A stack of six layers of electrons and holes

Fermions with the Coulomb interaction fill parallel planes, each with density 1/(πr_s²) and a neutralizing background in that plane, with no tunnelling. In Hartree units, we bound the ground-state energy per particle, ε, for d = 20, 40 and 80.

Layer | Height z | Charge | r_s | Flavours | Principal masses
1 | 0 | −1 | 30 | 4 | 5
2 | d | −1 | 40 | 2 | 2
3 | 2d | 1 | 50 | 2 | 5, 10
4 | 3d | 1 | 60 | 2 | 1
5 | 4d | −1 | 60 | 2 | 0.5
6 | 5d | 1 | 30 | 2 | 2

Bounds on ε are rounded outwards (lower ones down, upper ones up). Gaps and the trial's gain come from the printed numbers.

A layer with ν flavours has kinetic energy at least t = 1/(ν m r_s²), and its Fermi sea has the exchange energy −8/(3π√ν r_s), with m the masses' geometric mean and exchange reduced by the ellipse. From above, each layer is independently a sea, a polarized sea or a crystal (a polarized determinant of Gaussians on a triangular lattice). Let x be its share of the particles.

Layer | Share x | t | Exchange | Best state | Kinetic | Potential
1 | 400/1369 | 0.00005556 | −0.0141 | crystal | 0.00117 | −0.03555
2 | 225/1369 | 0.00015625 | −0.0150 | crystal | 0.00141 | −0.02649
3 | 144/1369 | 0.00002828 | −0.0119 | crystal | 0.000519 | −0.02165
4 | 100/1369 | 0.00013889 | −0.0100 | crystal | 0.00106 | −0.01751
5 | 100/1369 | 0.00027778 | −0.0100 | crystal | 0.00154 | −0.01713
6 | 400/1369 | 0.00027778 | −0.0200 | crystal | 0.00212 | −0.03502
So Σxt = 0.000156 and ε ≤ −0.0283.

From below (Onsager, Lieb–Narnhofer), smear each charge of layer i, and its background, over a ball of radius Rᵢ, and let zᵢⱼ be the layers' distances. By Newton's theorem that can only lower repulsion, and leaves attraction alone if Rᵢ + Rⱼ ≤ zᵢⱼ. The smeared energy is positive, once the self-energies 3x/(5R) are added. A sheet's potential is −2πn|z|, so unsmearing the backgrounds costs xᵢ⟨|zᵢⱼ + h − h′| − zᵢⱼ⟩/r_s,j² for each ordered pair of layers, h and h′ being heights in their balls. Within a layer that's 18xR/(35r_s²). For hollow shells 3/5 and 18/35 become 1/2 and 2/3.

d = 20 | 1 | 2 | 3 | 4 | 5 | 6
R | 29 | 10.9 | 9.1 | 13.5 | 6.5 | 13.5
R/r_s | 0.97 | 0.27 | 0.18 | 0.23 | 0.11 | 0.45
self-energy | 0.006045 | 0.009047 | 0.006935 | 0.003246 | 0.006743 | 0.012986
own background | 0.004842 | 0.000576 | 0.000197 | 0.000141 | 0.000068 | 0.002254
Opposite charges about touch for 2–3 (10.9 + 9.1 ≤ 20), 4–5 (13.5 + 6.5 ≤ 20) and 5–6 (6.5 + 13.5 ≤ 20). The overlap 1–2 (29 + 10.9 > 20) costs 0.000261. The remaining overlap 3–4 costs less than 0.000001. So ε ≥ 0.000156 − 0.045002 − 0.008078 − 0.000262, which certifies −0.0532.

d = 40 | 1 | 2 | 3 | 4 | 5 | 6
R | 32.1 | 21.4 | 18.6 | 24.8 | 15.2 | 24.8
R/r_s | 1.1 | 0.54 | 0.37 | 0.41 | 0.25 | 0.83
self-energy | 0.005461 | 0.004608 | 0.003393 | 0.001767 | 0.002883 | 0.007069
own background | 0.005359 | 0.001131 | 0.000402 | 0.000259 | 0.000159 | 0.004141
Opposite charges about touch for 2–3 (21.4 + 18.6 ≤ 40), 4–5 (24.8 + 15.2 ≤ 40) and 5–6 (15.2 + 24.8 ≤ 40). The overlap 1–2 (32.1 + 21.4 > 40) costs 0.000011. The remaining overlap 3–4 costs less than 0.000001. So ε ≥ 0.000156 − 0.025181 − 0.011451 − 0.000012, which certifies −0.0365.

d = 80 | 1 | 2 | 3 | 4 | 5 | 6
R | 32 | 38 | 42 | 40 | 40 | 32
R/r_s | 1.1 | 0.95 | 0.84 | 0.67 | 0.67 | 1.1
self-energy | 0.005478 | 0.002595 | 0.001503 | 0.001096 | 0.001096 | 0.005478
own background | 0.005343 | 0.002007 | 0.000909 | 0.000417 | 0.000417 | 0.005343
Opposite charges about touch for 2–3 (38 + 42 ≤ 80) and 4–5 (40 + 40 ≤ 80). The overlap 3–4 costs less than 0.000001. So ε ≥ 0.000156 − 0.017246 − 0.014436 − 0.000001, which certifies −0.0316.

ε ≥ | d = 20 | d = 40 | d = 80
equal shells | −0.0555 (R = 10) | −0.0360 (R = 20) | −0.0333 (R = 30)
unequal shells | −0.0482 | −0.0354 | −0.0325
unequal balls | −0.0532 | −0.0365 | −0.0316
best gap/0.0285, the trial's gain over Σxt | 70% | 25% | 12%